Casimir bounds for Fe₈ as a sulfide-bridged cube

Sites 1, 2, 4, 6 are Fe³⁺ (s = 5/2); sites 3, 5, 7, 8 are Fe²⁺ (s = 2). H = Σ J Sᵢ·Sⱼ over 12 bonds (model values, cm⁻¹):
J = 250 on 1–2, 1–4, 2–6
J = 200 on 1–5, 2–3, 3–4, 5–6
J = 150 on 3–7, 5–8, 7–8
J = 100 on 4–8, 6–7
Bound E₀, the lowest of its 810,000 energies, by splitting H into solvable pieces.

Bounds, including those in the coupled state's steps, are rounded outwards (lower ones down, upper ones up). Gaps, the slack and its shares come from the printed numbers.

If H is a sum of pieces, E₀ is at least the sum of their lowest eigenvalues. S(A) sums the spins on the sites A, so S(A)² = Σ s(s+1) + 2Σ Sᵢ·Sⱼ. Two such spins of sizes a and b, coupled to c (written a ⊗ b → c), have S(A)·S(B) = [c(c+1) − a(a+1) − b(b+1)]/2. Images are under (1 2)(3 5)(4 6)(7 8).

Minimizing each bond, E₀ ≥ −3×250×(5/2)×(5/2 + 1) − 4×200×2×(5/2 + 1) − 3×150×2×(2 + 1) − 2×100×2×(5/2 + 1) = −16262.5. That would need S₁·S(2,4,5) = −2×8.75 − 7 = −24.5, below its minimum −20.

A star is a site with some of its neighbours. A linear program shares the couplings among stars:
  125 S₁·S(2,4,5) ≥ −125×(5/2)×(7 + 1) = −2500; likewise S₂·S(1,3,6)
  75 S₃·S(2,4,7) ≥ −75×2×(7 + 1) = −1200; likewise S₅·S(1,6,8)
  100 S₄·S(1,3,8) ≥ −100×(5/2)×(13/2 + 1) = −1875; likewise S₆·S(2,5,7)
  25 S₄·S(1,3) ≥ −25×(5/2)×(9/2 + 1) = −343.75; likewise S₆·S(2,5)
  75 S₇·S(3,8) ≥ −75×2×(4 + 1) = −750; likewise S₈·S(5,7)
Pairs in several pieces get their full J: 2×125 = 250 on 1–2; 125 + 100 + 25 = 250 on 1–4; 125 + 75 = 200 on 1–5; 100 + 75 + 25 = 200 on 3–4; 2×75 = 150 on 3–7, 7–8 (and pairs equivalent by symmetry). So E₀ ≥ −2×2500 − 2×1200 − 2×1875 − 2×343.75 − 2×750 = −13337.5. Bicliques such as S(1,3)·S(2,4) gain nothing.

Any state's mean energy bounds E₀ from above. A collinear state with 2, 4, 5, 7 down satisfies every bond and gives −3×1562.5 − 4×1000 − 3×600 − 2×500 = −11487.5. In a coupled state Sᵢ acts as gᵢS(A) (projection theorem), with g = 1 at first. Joining A to B adds the energy K times the product S(A)·S(B), where K = Σ J gᵢgⱼ over the bonds between them:
  Align S(1,6,8) to 7: g = 2/7 for s = 2 and 5/14 for s = 5/2.
  Align S(2,4,7) to 7: g = 2/7 for s = 2 and 5/14 for s = 5/2.
  S(2,4,7) with S₃, 7 ⊗ 2 → 5: product (30 − 56 − 6)/2 = −16, K = 2×200×(5/14) + 150×(2/7) = 1300/7, energy −20800/7; g scales by (56 − 16)/30 = 4/3 and −1/3.
  S(2,3,4,7) with S₅, 5 ⊗ 2 → 7: product (56 − 30 − 6)/2 = 10, K = 0, energy 0; g scales by (30 + 10)/56 = 5/7 and 2/7.
  S(1,6,8) with S(2,3,4,5,7), 7 ⊗ 7 → 0: product (0 − 56 − 56)/2 = −56, K = 3×250×(50/147)×(5/14) + 2×200×(2/7)×(5/14) + 100×(40/147)×(5/14) + 100×(2/7)×(50/147) + 150×(2/7)×(2/7) + 150×(40/147)×(2/7) > 175.267, energy < −9814.9.
So E₀ ≤ −20800/7 − 9814.9 < −12786, with S = 0.

method | certified E₀ | relative gap to −13011
12 bonds | ≥ −16263 | 25%
+ 32 stars | ≥ −13338 | 2.5%
+ 6 bicliques | ≥ −13338 | 2.5%
+ mixtures of S(A)², S(B)², S(A)·S(B) (0.2 s) | ≥ −13338 | 2.5%
SDP, ⟨O†O⟩ ≥ 0 for O linear in the spins (16 moments, <0.1 s) | ≥ −16509 | 27%
SDP, O quadratic (230 moments, 0.1 s) | ≥ −13025 | 0.11%
collinear | ≤ −11487 | 12%
coupled | ≤ −12786 | 1.7%
matrix-product state (80 multiplets kept, S = 0, 0.7 s) | ≤ −13011 | 0

Uncertified ⟨Sᵢ·Sⱼ⟩, averaged over images, in the matrix-product state (coupled state in brackets): −6.98 (−6.80) on 1–2, −7.23 (−6.80) on 1–4, −5.51 (−5.71) on 1–5, −5.75 (−5.71) on 3–4, −4.50 (−4.57) on 3–7, −5.41 (−5.44) on 4–8, −4.80 (−4.35) on 7–8. The last split's slack, −13011 + 13337.5 = 326.5, divides among its pieces by how far their means in that state (from unrounded correlations) exceed their minima:
piece | mean | minimum | share with images
75 S₇·S(3,8) | −697 | −750 | 32%
125 S₁·S(2,4,5) | −2464 | −2500 | 22%
100 S₄·S(1,3,8) | −1839 | −1875 | 22%
25 S₄·S(1,3) | −324.3 | −343.75 | 12%
75 S₃·S(2,4,7) | −1181 | −1200 | 12%